A lower bound worked in full for the cyclopentadienyl radical (C₅H₅), (3e, 3o)

The model geometry is planar C2v, with these bond lengths in Å: C1–C2, C1–C5 1.42; C2–C3, C4–C5 1.37; C3–C4 1.46; C1–H1 1.08; C2–H2, C5–H5 1.07; C3–H3, C4–H4 1.07. Angles: C5–C1–C2 109°, H2–C2–C1 125°, H3–C3–C2 127°. H is the Coulomb Hamiltonian of 3 electrons in the 3 natural orbitals of a ²B₁ CASSCF/def2-SVP solution, with 16 inner orbitals (8 a₁, 1 a₂, 1 b₁, 6 b₂) kept full.

Orbitals (C2v labels; main atomic weights):
1 (a₁): σ(C1–H1); H1 1s 43%, C1 2p 42%
2 (b₁): π(C–C); C1 2p 55%, C3/C4 2p 39%
3 (a₁): σ*(C1–H1); H1 1s 53%, C1 2p 25%

With E_pq = Σ_σ a†_pσ a_qσ, and leaving out the constant energy of the nuclei and inner orbitals, H = Σ h_pq E_pq + ½ Σ (pq|rs)(E_pq E_rs − δ_qr E_ps). The integrals below, rounded to whole millihartrees (mEh), define this finite model, whose lower bounds say nothing about the continuum. Those not related to them by permutation symmetry are zero.
h₁₁ = −1714, h₂₂ = −1017, h₃₃ = −807, h₁₃ = −76
(11|11) = 698, (22|22) = 366, (33|33) = 725, (11|22) = 353, (11|33) = 684, (22|33) = 356
(12|12) = 20, (13|13) = 169, (23|23) = 15
(11|13) = 9, (12|23) = 14, (13|22) = 72, (13|33) = −3

Enclose its lowest doublet energy E by a trial state and a certificate short enough to check.

Energy bounds are rounded outwards (lower ones down, upper ones up), and floors on eigenvalues and the certificate's constant are rounded down. Gaps come from the printed energies.

The determinant Φ with occupations |210⟩ has E₀ = 2h₁₁ + h₂₂ + (11|11) + 2(11|22) − (12|12) = −3061. These orthogonal functions have its spin:
E₃₁²Φ/2, with coupling to Φ (13|13) = 169, lies −2h₁₁ + 2h₃₃ − (11|11) + (33|33) − 2(11|22) + 2(22|33) + (12|12) − (23|23) = 1852 above it
E₂₁E₃₂Φ, with squared norm 2 and coupling to Φ −h₁₃ − (11|13) + 2(12|23) − (13|22) = 23
On Φ and these, H − E₀ has the lower triangle [0; 169, 1852; 23, −7, 1688]. The coefficients 1, −0.09, −0.01 give E ≤ −3061 − 15.7226/1.0083 ≤ −3076.59. Full CI, which is numerically exact, gives E ≤ −3076.740, so the correlation energy E₀ − E is 15.740 mEh.

On 3 electrons, H is a sum over pairs of K = (h + h′)/2 + v, where h and h′ act on the pair's two electrons and v is their repulsion. A doublet has on average 1.5 singlet and 1.5 triplet pairs. Each costs at least K's lowest eigenvalue for its spin (the D condition). The normalized pair 11 has 2×(−1714)/2 + 698 = −1016.0, and 12 has (−1714 − 1017)/2 + 353 ± 20. Here are K's blocks, as rounded lower triangles, each with a floor on its eigenvalues that was proved by exact elimination.
Singlet 11, 13, 22, 33: [−1016.0; −41.0, −407.5; 20.0, 19.8, −651.0; 169.0, −58.0, 15.0, −82.0] ≥ −1048.0
Singlet 12, 23: [−992.5; 48.0, −541.0] ≥ −997.6
Triplet 12, 23: [−1032.5; −20.0, −571.0] ≥ −1033.4
Triplet 13: −745.5
So E ≥ −1.5×1048.0 − 1.5×1033.4 = −3122.1, a gap of 288% of the correlation energy.

Holes give the Q condition. The full shell has the Fock elements F₁₁ = −1714 + 698 + 2×353 − 20 + 2×684 − 169 = 869, F₂₂ = −1017 + 366 + 2×353 − 20 + 2×356 − 15 = 732, F₃₃ = −807 + 725 + 2×684 − 169 + 2×356 − 15 = 1814 and F₁₃ = 60, and the energy tr(h + F) = −123. Its 3 holes have −F for h and the same repulsion, and form 1.5 singlet and 1.5 triplet pairs.
Singlet 11, 13, 22, 33: [−171.0; −29.7, −488.5; 20.0, 19.8, −366.0; 169.0, −46.7, 15.0, −1089.0] ≥ −1122.0
Singlet 12, 23: [−427.5; 56.0, −902.0] ≥ −908.6
Triplet 12, 23: [−467.5; −28.0, −932.0] ≥ −933.7
Triplet 13: −826.5
So E ≥ −123 − 1.5×1122.0 − 1.5×933.7 ≥ −3206.6, a gap of 825%.

Subtracting squares first does better. Let γ_pq = ⟨E_pq⟩ and Γ_pq,rs = Σ_στ ⟨a†_pσ a†_qτ a_sτ a_rσ⟩ = Γ_qp,sr = Γ_rs,pq in a real state, so that ⟨H⟩ = Σ h_pq γ_pq + ½ Σ (pr|qs) Γ_pq,rs. ‖B‖² is ⟨B†B⟩ summed over any spin components, P†_pq = a†_p↑a†_q↓ + a†_q↑a†_p↓ (one term if p = q), and σ_pq = a†_p σ a_q with Pauli's matrices.
s₁ = ‖σ₁₃ − 0.09σ₃₁ + 0.06σ₁₁ − 0.03σ₂₂‖² = 0.0351γ₁₁ + 0.0027γ₂₂ + 3γ₃₃ + 0.36γ₁₃ − 0.0108Γ₁₁,₁₁ + 0.0036Γ₁₂,₁₂ + 0.0072Γ₁₂,₂₁ − 2.0162Γ₁₃,₁₃ − 1.0081Γ₁₃,₃₁ − 0.0027Γ₂₂,₂₂ − 0.3276Γ₁₁,₁₃ + 0.54Γ₁₁,₃₃ + 0.1092Γ₁₂,₂₃ + 0.0546Γ₁₂,₃₂
s₂ = ‖σ₁₁ − 0.06σ₁₃ + 0.01σ₃₁ − 0.01σ₂₂‖² = 3.0003γ₁₁ + 0.0003γ₂₂ + 0.0108γ₃₃ − 0.36γ₁₃ − 3Γ₁₁,₁₁ + 0.02Γ₁₂,₁₂ + 0.04Γ₁₂,₂₁ − 0.0074Γ₁₃,₁₃ − 0.0037Γ₁₃,₃₁ − 0.0003Γ₂₂,₂₂ + 0.3Γ₁₁,₁₃ + 0.0036Γ₁₁,₃₃ − 0.002Γ₁₂,₂₃ − 0.001Γ₁₂,₃₂
s₃ = ‖P†₁₁ + 0.29P†₂₂ + 0.09P†₃₃‖² = 1.0922 − γ₁₁ − 0.0841γ₂₂ − 0.0081γ₃₃ + 0.5Γ₁₁,₁₁ + 0.04205Γ₂₂,₂₂ + 0.00405Γ₃₃,₃₃ + 0.29Γ₁₁,₂₂ + 0.09Γ₁₁,₃₃ + 0.0261Γ₂₂,₃₃

In ⟨H⟩ − 290.7s₁ − 11.1s₂ − 56.1s₃, these coefficients change:
constant: −1.0922×56.1 ≥ −61.28
γ₁₁: −1714 − 0.0351×290.7 − 3.0003×11.1 + 56.1 ≈ −1701.41
γ₂₂: −1017 − 0.0027×290.7 − 0.0003×11.1 + 0.0841×56.1 ≈ −1013.07
γ₃₃: −807 − 3×290.7 − 0.0108×11.1 + 0.0081×56.1 ≈ −1678.77
γ₁₃: −152 − 0.36×290.7 + 0.36×11.1 ≈ −252.66
Γ₁₁,₁₁: 349 + 0.0108×290.7 + 3×11.1 − 0.5×56.1 ≈ 357.39
Γ₁₂,₁₂: 353 − 0.0036×290.7 − 0.02×11.1 ≈ 351.73
Γ₁₂,₂₁: 20 − 0.0072×290.7 − 0.04×11.1 ≈ 17.46
Γ₁₃,₁₃: 684 + 2.0162×290.7 + 0.0074×11.1 ≈ 1270.19
Γ₁₃,₃₁: 169 + 1.0081×290.7 + 0.0037×11.1 ≈ 462.1
Γ₂₂,₂₂: 183 + 0.0027×290.7 + 0.0003×11.1 − 0.04205×56.1 ≈ 181.43
Γ₃₃,₃₃: 362.5 − 0.00405×56.1 ≈ 362.27
Γ₁₁,₁₃: 18 + 0.3276×290.7 − 0.3×11.1 ≈ 109.9
Γ₁₁,₂₂: 20 − 0.29×56.1 ≈ 3.73
Γ₁₁,₃₃: 169 − 0.54×290.7 − 0.0036×11.1 − 0.09×56.1 ≈ 6.93
Γ₁₂,₂₃: 28 − 0.1092×290.7 + 0.002×11.1 ≈ −3.72
Γ₁₂,₃₂: 144 − 0.0546×290.7 + 0.001×11.1 ≈ 128.14
Γ₂₂,₃₃: 15 − 0.0261×56.1 ≈ 13.54
Sharing each, unrounded, among its equal moments gives new integrals, and a new K.
Singlet 11, 13, 22, 33: [−986.63; −11.61, 42.20; 3.73, 19.80, −650.21; 6.93, −93.57, 13.54, −954.22] ≥ −988.13
Singlet 12, 23: [−988.04; −0.96, −974.92] ≥ −988.12
Triplet 12, 23: [−1022.97; −2.77, −1004.92] ≥ −1023.39
Triplet 13: at least −882.00
So E ≥ −61.28 − 1.5×988.13 − 1.5×1023.39 = −3078.56, a gap of 12%, and with the short trial state −3078.56 ≤ E ≤ −3076.59.

What each square buys, with the weights optimized afresh each time:
square | E ≥ with those up to it | E ≥ with all but it
s₁ | −3088.2 | −3096.9
s₂ | −3079.6 | −3088.2
s₃ | −3078.6 | −3079.6

A semidefinite program over all squares of aa, a†a† and a†a (DQG) certifies −3076.883 (a gap of 0.91%, in 0.04 s). Adding T1 and T2′, the sums of two squares of cubic operators whose three-electron terms cancel, gives −3076.741 (exact but for rounding).